Three-index conditions on a few orbitals: BiN, (10e, 8o)

The bond length is set to 1.91 Å. H is the Coulomb Hamiltonian of 10 electrons in the 8 natural orbitals of a ¹A₁ CASSCF/def2-TZVP (core potential on Bi) solution, with 10 inner orbitals (5 a₁, 1 a₂, 2 b₁, 2 b₂) kept full. This finite model is defined by its integrals in double precision, and its lower bounds say nothing about the continuum.

Orbitals (C2v labels; main atomic weights):
1 (a₁): mainly s (σ); Bi 6s 75%, N 2s 22%
2 (a₁): mainly s (σ); N 2s 68%, Bi 6s 15%
3 (a₁): σ; N 2p 63%, Bi 6p 33%
4 (b₁), 5 (b₂): π; N 2p 54%, Bi 6p 45%
6 (b₁), 7 (b₂): π*; Bi 6p 52%, N 2p 46%
8 (a₁): σ*; Bi 6p 49%, N 2p 27%

The determinant Φ with occupations |22222000⟩ lies at −267.8943 hartree. E is H's lowest singlet eigenvalue, in millihartree (mEh) from there, and −E will be called the correlation energy. On which orbitals must T1 and T2′ be imposed to mend the DQG lower bound?

Energy bounds are rounded outwards (lower ones down, upper ones up). The gaps and percentages that follow come from the printed numbers.

⟨H⟩ is linear in the one- and two-electron density matrices (the moments), so its minimum under conditions that every state obeys is a lower bound, here certified in interval arithmetic. The minimizing moments are called the optimum. With annihilators a, occupations n = a†a and their total N, ⟨B†B⟩ ≥ 0 for any linear combination B of monomials aa (D), a†a† (Q) or a†a (G). For aaa (T1) or a†aa (T2), the three-electron terms cancel in ⟨B†B + BB†⟩ ≥ 0. T2′ is ⟨B†B + CC†⟩ ≥ 0, where C is of type a†aa and B adds single annihilators to it. The moments are spin-invariant, and obey the sum rules ⟨X(N − 10)⟩ = ⟨XS_z⟩ = 0 for X = 1 or a†a.

Full CI (328 ¹A₁ functions) gives a state Ψ with the leading weights |22222000⟩ 0.838, |22202200⟩ 0.035, |22220020⟩ 0.035, |22211110⟩ 0.034, |22112101⟩ 0.014, |22121011⟩ 0.014 and occupations 1.997, 1.990, 1.943, 1.857, 1.857, 0.149, 0.149, 0.059. Ψ proves E ≤ −177.25 and is numerically exact, so a lower bound's gap to that is its own slack. DQG gives E ≥ −190.45 in 0.09 s, a gap of 13.20 mEh, or 7.4% of the correlation energy.

Restricted to k orbitals, T1 and T2′ are matrices with one row for each operator, or k(2k² − k + 1) spin-adapted rows. The DQG optimum, with (uncertified) occupations 1.993, 1.986, 1.931, 1.840, 1.840, 0.173, 0.173, 0.064, violates them by over 10⁻⁵ on 8 of the 28 pairs, 41 of the 56 triples and 70 of the 70 quadruples of orbitals. An eigenvalue is the least value of a condition's mean square over B with coefficients of norm 1. Each line below adds the conditions on one of the most violated sets to DQG, or on all sets of a size at once, as separate matrices.
orbitals | rows | lowest eigenvalue | E ≥ | DQG gap closed
{4,7} | 14 | −0.0032 | −190.44 | 0.1%
{5,6} | 14 | −0.0032 | −190.44 | 0.1%
{3,4,7} | 48 | −0.0060 | −190.40 | 0.4%
{3,5,6} | 48 | −0.0060 | −190.40 | 0.4%
{4,5,6} | 48 | −0.0057 | −190.33 | 0.9%
{3,4,6,7} | 116 | −0.0080 | −190.31 | 1.1%
{3,5,6,7} | 116 | −0.0080 | −190.31 | 1.1%
{1,3,4,7} | 116 | −0.0072 | −190.33 | 0.9%
{1,3,5,6} | 116 | −0.0072 | −190.33 | 0.9%
all pairs | 392 | – | −190.36 | 0.7%
all triples | 2688 | – | −189.21 | 9.4%
all quadruples | 8120 | – | −187.65 | 21%

Now grow the best of those quadruples, 3 [σ], 5 [π] and 6, 7 [π*], by adding each time the orbital that exposes the lowest eigenvalue. The DQG optimum violates T1 on the set. Take B₁ = a₇↑a₆↓a₅↑ and B₂ = a₇↑a₆↑a₅↓ (braces are anticommutators).
rounded mean of | Ψ | DQG
{B₁†, B₁} = n₅↑n₆↓n₇↑ + (1−n₅↑)(1−n₆↓)(1−n₇↑) = 1 − n₅↑ − n₆↓ − n₇↑ + n₅↑n₆↓ + n₅↑n₇↑ + n₆↓n₇↑ | 0.0100 | 0.0131
{B₂†, B₂} = n₅↓n₆↑n₇↑ + (1−n₅↓)(1−n₆↑)(1−n₇↑) | 0.0117 | 0.0043
{B₁†, B₂} = [n₇↑ + (1−n₇↑)]a†₅↑a†₆↓a₆↑a₅↓ = a†₅↑a†₆↓a₆↑a₅↓ | 0.0054 | 0.0106
In the last column the cross term's size exceeds the Cauchy–Schwarz limit √(0.0131×0.0043) = 0.0075. For B = B₁ − B₂, ⟨B†B + BB†⟩ = 0.0131 + 0.0043 − 2×0.0106 = −0.0038, against 0.0109 in Ψ.
The DQG optimum violates T2′ on the set. Take B₁ = a†₅↓a₇↑a₅↑ and B₂ = a†₆↓a₇↑a₆↑.
rounded mean of | Ψ | DQG
{B₁†, B₁} = n₅↑(1−n₅↓)n₇↑ + (1−n₅↑)n₅↓(1−n₇↑) = n₅↓ − n₅↑n₅↓ + n₅↑n₇↑ − n₅↓n₇↑ | 0.0106 | 0.0131
{B₂†, B₂} = n₆↑(1−n₆↓)n₇↑ + (1−n₆↑)n₆↓(1−n₇↑) | 0.0123 | 0.0055
{B₁†, B₂} = [n₇↑ + (1−n₇↑)]a†₅↑a†₆↓a₆↑a₅↓ = a†₅↑a†₆↓a₆↑a₅↓ | 0.0054 | 0.0106
In the last column the cross term's size exceeds the Cauchy–Schwarz limit √(0.0131×0.0055) = 0.0085. For B = B₁ − B₂, ⟨B†B + BB†⟩ = 0.0131 + 0.0055 − 2×0.0106 = −0.0026, against 0.0121 in Ψ. With 116 rows on {3,5,6,7} (0.1 s), E ≥ −190.31: 1.1% of the DQG gap is closed.

Adding orbital 1, 2, 4 or 8 would expose an eigenvalue of −0.0026, −0.0025, −0.0068 or −0.0088, so 8 [σ*] is next. The previous optimum violates T1 on the enlarged set. For B = a₈↑a₅↑a₃↑, {B†, B} = n₃↑n₅↑n₈↑ + (1−n₃↑)(1−n₅↑)(1−n₈↑) = 1 − n₃↑ − n₅↑ − n₈↑ + n₃↑n₅↑ + n₃↑n₈↑ + n₅↑n₈↑ has the mean 0.0020 in Ψ, but −0.0020 in that optimum.
The previous optimum violates T2′ on the enlarged set. For B = a†₇↓a₈↑a₃↑, {B†, B} = n₃↑(1−n₇↓)n₈↑ + (1−n₃↑)n₇↓(1−n₈↑) = n₇↓ − n₃↑n₇↓ + n₃↑n₈↑ − n₇↓n₈↑ has the mean 0.003 in Ψ, but −0.003 in that optimum. With 230 rows on {3,5,6,7,8} (0.2 s), E ≥ −189.43: 7.7% of the DQG gap is closed.

Adding orbital 1, 2 or 4 would expose an eigenvalue of −0.0030, −0.0047 or −0.014, so 4 [π] is next. The previous optimum violates T1 on the enlarged set. Take B₁ = a₇↓a₅↑a₄↑, B₂ = a₈↓a₄↑a₃↑ and B₃ = a₆↑a₄↓a₄↑.
rounded mean of | Ψ | optimum
{B₁†, B₁} = n₄↑n₅↑n₇↓ + (1−n₄↑)(1−n₅↑)(1−n₇↓) = 1 − n₄↑ − n₅↑ − n₇↓ + n₄↑n₅↑ + n₄↑n₇↓ + n₅↑n₇↓ | 0.0140 | 0.0146
{B₂†, B₂} = n₃↑n₄↑n₈↓ + (1−n₃↑)(1−n₄↑)(1−n₈↓) | 0.0132 | 0.0135
{B₃†, B₃} = n₄↑n₄↓n₆↑ + (1−n₄↑)(1−n₄↓)(1−n₆↑) | 0.0037 | 0.0014
{B₁†, B₂} = −[n₄↑ + (1−n₄↑)]a†₅↑a†₇↓a₈↓a₃↑ = −a†₅↑a†₇↓a₈↓a₃↑ | −0.0022 | −0.0039
{B₁†, B₃} = [n₄↑ + (1−n₄↑)]a†₅↑a†₇↓a₆↑a₄↓ = a†₅↑a†₇↓a₆↑a₄↓ | 0.0013 | 0.0051
{B₂†, B₃} = −[n₄↑ + (1−n₄↑)]a†₃↑a†₈↓a₆↑a₄↓ = −a†₃↑a†₈↓a₆↑a₄↓ | 0.0014 | 0.0026
For B = B₁ + B₂ − 2B₃, the last column gives ⟨B†B + BB†⟩ = 0.0146 + 0.0135 + 4×0.0014 − 2×0.0039 − 4×0.0051 − 4×0.0026 = −0.0049, against 0.0268 in Ψ.
The previous optimum violates T2′ on the enlarged set. Take B₁ = a†₅↓a₄↓a₄↑ and B₂ = a†₇↓a₆↓a₄↑.
rounded mean of | Ψ | optimum
{B₁†, B₁} = n₄↑n₄↓(1−n₅↓) + (1−n₄↑)(1−n₄↓)n₅↓ = n₅↓ + n₄↑n₄↓ − n₄↑n₅↓ − n₄↓n₅↓ | 0.0820 | 0.0951
{B₂†, B₂} = n₄↑n₆↓(1−n₇↓) + (1−n₄↑)(1−n₆↓)n₇↓ | 0.0340 | 0.0332
{B₁†, B₂} = [n₄↑ + (1−n₄↑)]a†₄↓a†₇↓a₆↓a₅↓ = a†₄↓a†₇↓a₆↓a₅↓ | −0.0483 | −0.0582
In the last column the cross term's size exceeds the Cauchy–Schwarz limit √(0.0951×0.0332) = 0.0562. For B = 2B₁ + 3B₂, ⟨B†B + BB†⟩ = 4×0.0951 + 9×0.0332 − 12×0.0582 = −0.0192, against 0.0544 in Ψ. With 402 rows on {3,4,5,6,7,8} (0.3 s), E ≥ −187.63: 21% of the DQG gap is closed.

Adding orbital 1 or 2 would expose an eigenvalue of −0.0055 or −0.0067, so 2 [mainly s (σ)] is next. With 644 rows on {2,3,4,5,6,7,8} (0.6 s), E ≥ −185.21: 40% of the DQG gap is closed.

Orbital 1 [mainly s (σ)] comes last. With 968 rows on {1,2,3,4,5,6,7,8} (1.2 s), E ≥ −179.45: 83% of the DQG gap is closed, and 2.20 mEh (1.2% of the correlation energy) is left.

Leaving one orbital out loses part of the full gain, from DQG to T1 and T2′ on all orbitals:
orbital | occupation in Ψ | E ≥ | share of the full gain lost
1 [mainly s (σ)] | 1.997 | −185.21 | 52%
2 [mainly s (σ)] | 1.990 | −184.82 | 49%
3 [σ] | 1.943 | −187.70 | 75%
4 [π] | 1.857 | −186.23 | 62%
5 [π] | 1.857 | −186.23 | 62%
6 [π*] | 0.149 | −186.22 | 62%
7 [π*] | 0.149 | −186.22 | 62%
8 [σ*] | 0.059 | −187.40 | 72%